Density-matrix bounds for HCCCHS as the C1–C2 bond stretches, (8e, 8o)

The model geometry is planar Cs, with these bond lengths in Å: C1–S 1.62; C1–C2 1.42; C2–C3 1.22; C1–H1 1.11; C3–H2 1.07. Angles: C1–C2–C3 180°, C2–C3–H2 180°, S–C1–C2 126°, H1–C1–C2 114°. From there C1–C2 is set to r = 1.2, 1.42, 1.7, 2.1, 2.4, 2.8 and 3.5 Å, the pieces moving rigidly. At each point H is the Coulomb Hamiltonian of 8 electrons in the 8 natural orbitals of a ¹A′ CASSCF/cc-pVDZ solution, with 14 inner orbitals (13 a′, 1 a″) kept full. This finite model is defined by its integrals in double precision, and its lower bounds say nothing about the continuum.

Orbitals at 1.42 Å (Cs labels; main atomic weights):
1 (a′): σ(C1–C2); C1 2p 37%, C2 2p 27%, C2 2s 23%
2 (a″): π(C–C); C2 2p 47%, C3 2p 34%
3 (a′): in-plane π(C2–C3); C3 2p 51%, C2 2p 48%
4 (a″): π(C1–S); S 3p 54%, C1 2p 28%
5 (a″): π*(C1–S); S 3p 39%, C1 2p 37%
6 (a′): in-plane π*(C2–C3); C2 2p 49%, C3 2p 49%
7 (a″): π*(C–C); C2 2p 45%, C3 2p 32%
8 (a′): σ*(C1–C2); C2 2s 30%, C1 2p 29%, C1 2s 20%

E(r) is H's lowest singlet eigenvalue, in millihartree (mEh) from −512.204 hartree. The correlation energy will mean its depth below the restricted Hartree–Fock solution of H that is reached from Φ, the closed-shell determinant of these orbitals with most weight in that state. How do the lower bounds hold up along this path, and do MP2 or coupled cluster fall below them?

Energy bounds are rounded outwards (lower ones down, upper ones up), and MP2, CCSD and CCSD(T) energies towards E. The bounds' gaps, and the percentages that follow, come from the printed numbers.

⟨H⟩ is linear in the one- and two-electron density matrices (the moments), so its minimum under conditions that every state obeys is a lower bound, here certified in interval arithmetic. The minimizing moments are called the optimum. With annihilators a, occupations n = a†a and their total N, ⟨B†B⟩ ≥ 0 for any linear combination B of monomials aa (D), a†a† (Q) or a†a (G). For aaa (T1) or a†aa (T2), the three-electron terms cancel in ⟨B†B + BB†⟩ ≥ 0. The moments are spin-invariant, and obey the sum rules ⟨X(N − 8)⟩ = ⟨XS_z⟩ = 0 for X = 1 or a†a.

Full CI gives the trial state Ψ (¹A′), which is numerically exact, so the gaps below are the lower bounds' own slack.
r | natural occupations | weight of Φ | correlation energy | E ≤
1.2 Å | 1.99 1.95 1.94 1.84 0.16 0.06 0.04 0.01 | 0.87 | 117 | −57.824
1.42 Å | 1.98 1.94 1.94 1.88 0.13 0.06 0.05 0.02 | 0.87 | 124 | −123.893
1.7 Å | 1.96 1.93 1.93 1.89 0.12 0.07 0.06 0.04 | 0.86 | 134 | −99.853
2.1 Å | 1.93 1.93 1.90 1.88 0.12 0.10 0.07 0.07 | 0.83 | 152 | −31.252
2.4 Å | 1.93 1.93 1.88 1.81 0.19 0.12 0.07 0.07 | 0.79 | 170 | 9.543
2.8 Å | 1.92 1.92 1.88 1.61 0.39 0.12 0.08 0.08 | 0.69 | 201 | 42.509
3.5 Å | 1.92 1.92 1.88 1.24 0.76 0.12 0.08 0.08 | 0.53 | 266 | 60.838

Lower bounds, with each gap as a share of the correlation energy:
r | DQ | DQG | DQG+T1 | DQG+T1+T2
1.2 Å | −574 (441%) | −74.28 (14%) | −64.13 (5.4%) | −58.885 (0.91%)
1.42 Å | −846 (582%) | −140.09 (13%) | −129.72 (4.7%) | −125.009 (0.90%)
1.7 Å | −1172 (800%) | −115.58 (12%) | −105.37 (4.1%) | −101.013 (0.87%)
2.1 Å | −1399 (900%) | −47.52 (11%) | −37.22 (3.9%) | −32.589 (0.88%)
2.4 Å | −1472 (871%) | −8.55 (11%) | 3.25 (3.7%) | 8.098 (0.85%)
2.8 Å | −1534 (784%) | 22.5 (10%) | 36.68 (2.9%) | 41.114 (0.69%)
3.5 Å | −1624 (633%) | 42.49 (6.9%) | 56.64 (1.6%) | 59.550 (0.48%)
mean seconds | 0.2 | 0.4 | 0.8 | 6.1

Next is the DQG optimum, uncertified. An eigenvalue is the least value of a condition's mean square over B with coefficients of norm 1 (– if above −10⁻⁵).
r | DQG gap | largest difference from Ψ's occupations | T1 eigenvalue | T2 eigenvalue | gap closed by T1
1.2 Å | 16.456 | 0.022 | −0.0092 | −0.014 | 62%
1.42 Å | 16.197 | 0.019 | −0.0097 | −0.017 | 64%
1.7 Å | 15.727 | 0.016 | −0.012 | −0.017 | 65%
2.1 Å | 16.268 | 0.024 | −0.017 | −0.023 | 63%
2.4 Å | 18.093 | 0.040 | −0.020 | −0.028 | 65%
2.8 Å | 20.009 | 0.047 | −0.024 | −0.034 | 71%
3.5 Å | 18.348 | 0.073 | −0.023 | −0.034 | 77%

At 1.42 Å, Ψ has the leading weights |22220000⟩ 0.873, |22202000⟩ 0.043, |22020200⟩ 0.017 (digits are occupations of that point's natural orbitals, in order). The DQG optimum violates T1, for example on orbitals 3 [in-plane π(C2–C3)], 4 [π(C1–S)] and 6 [in-plane π*(C2–C3)]. For B = a₆↑a₄↑a₃↑ (braces are anticommutators), {B†, B} = n₃↑n₄↑n₆↑ + (1−n₃↑)(1−n₄↑)(1−n₆↑) = 1 − n₃↑ − n₄↑ − n₆↑ + n₃↑n₄↑ + n₃↑n₆↑ + n₄↑n₆↑ has the mean 0.002 in Ψ, but −0.004 in that optimum. Alone, this inequality gives E ≥ −139.99, closing 0.6% of the gap.

That optimum also violates T2, for example on orbitals 3 [in-plane π(C2–C3)], 5 [π*(C1–S)] and 6 [in-plane π*(C2–C3)]. For B = a†₅↓a₆↑a₃↑, {B†, B} = n₃↑(1−n₅↓)n₆↑ + (1−n₃↑)n₅↓(1−n₆↑) = n₅↓ − n₃↑n₅↓ + n₃↑n₆↑ − n₅↓n₆↑ has the mean 0.002 in Ψ, but −0.004 in that optimum. Alone, this inequality gives E ≥ −140.02, closing 0.4% of the gap.

At 2.8 Å, where the DQG gap is largest in mEh, Ψ has the leading weights |22220000⟩ 0.694, |22202000⟩ 0.156, |22020200⟩ 0.041. The DQG optimum violates T1, for example on orbitals 3 [π(C1–S)], 5 [σ*(C1–C2)] and 6 [π*(C1–S)]. For B = a₆↑a₅↑a₃↑, {B†, B} = n₃↑n₅↑n₆↑ + (1−n₃↑)(1−n₅↑)(1−n₆↑) = 1 − n₃↑ − n₅↑ − n₆↑ + n₃↑n₅↑ + n₃↑n₆↑ + n₅↑n₆↑ has the rounded mean 0.000 in Ψ, but −0.015 in that optimum. Alone, this inequality gives E ≥ 23.42, closing 4.6% of the gap.

That optimum also violates T2, for example on orbitals 3 [π(C1–S)], 4 [σ(C1–C2)] and 6 [π*(C1–S)]. For B = a†₄↓a₆↓a₃↑, {B†, B} = n₃↑(1−n₄↓)n₆↓ + (1−n₃↑)n₄↓(1−n₆↓) = n₄↓ − n₃↑n₄↓ + n₃↑n₆↓ − n₄↓n₆↓ has the mean 0.001 in Ψ, but −0.010 in that optimum. Alone, this inequality gives E ≥ 22.92, closing 2.1% of the gap.

At 3.5 Å, Ψ has the leading weights |22220000⟩ 0.528, |22202000⟩ 0.313, |22020200⟩ 0.031. The DQG optimum violates T1, for example on orbitals 3 [π(C1–S)], 5 [σ*(C1–C2)] and 6 [π*(C1–S)]. For B = a₆↑a₅↑a₃↑, {B†, B} = n₃↑n₅↑n₆↑ + (1−n₃↑)(1−n₅↑)(1−n₆↑) = 1 − n₃↑ − n₅↑ − n₆↑ + n₃↑n₅↑ + n₃↑n₆↑ + n₅↑n₆↑ has the rounded mean 0.000 in Ψ, but −0.014 in that optimum. Alone, this inequality, the better of two tried, gives E ≥ 42.97, closing 2.6% of the gap.

MP2, CCSD (iterated from the CISD amplitudes) and CCSD(T) are floating-point values for the same H, on the restricted Hartree–Fock solution that Φ relaxes to. A value below a lower bound is marked with the first rung that shows it. A ? means that the printed bounds do not decide. Unmarked values lie above E.
r | HOMO–LUMO gap (hartree) | MP2 | CCSD | CCSD(T)
1.2 Å | 0.39 | −27.0 | −55.88 | −57.05
1.42 Å | 0.43 | −92.4 | −122.27 | −123.03
1.7 Å | 0.45 | −64.8 | −98.42 | −98.92
2.1 Å | 0.45 | 11.4 | −29.94 | −30.38
2.4 Å | 0.43 | 60.5 | 10.67 | 10.08
2.8 Å | 0.33 | 108.9 | 42.87 | 41.58 ?
3.5 Å | 0.23 | 148.2 | 58.5 < DQG+T1+T2 | 52.7 < DQG+T1
CCSD is below this H's exact energy at 3.5 Å, by at least 59.550 − 58.5 = 1.05 mEh (0.39% of the correlation energy). CCSD(T) is below this H's exact energy at 3.5 Å, by at least 59.550 − 52.7 = 6.85 mEh (2.6% of the correlation energy).

One point's lower bound and another's upper bound enclose E(3.5 Å) − E(1.42 Å), which the trial energies put at 184.731.
conditions | at least | at most | width over that
DQG | 42.49 − (−123.893) = 166.383 | 60.838 − (−140.09) = 200.928 | 19%
DQG+T1 | 56.64 − (−123.893) = 180.533 | 60.838 − (−129.72) = 190.558 | 5.4%
DQG+T1+T2 | 59.550 − (−123.893) = 183.443 | 60.838 − (−125.009) = 185.847 | 1.3%
DQG proves that 1.42 Å is the lowest of these points in this orbital space, whereas DQ cannot rule out 1.2 Å, 1.7 Å, 2.1 Å, 2.4 Å, 2.8 Å or 3.5 Å.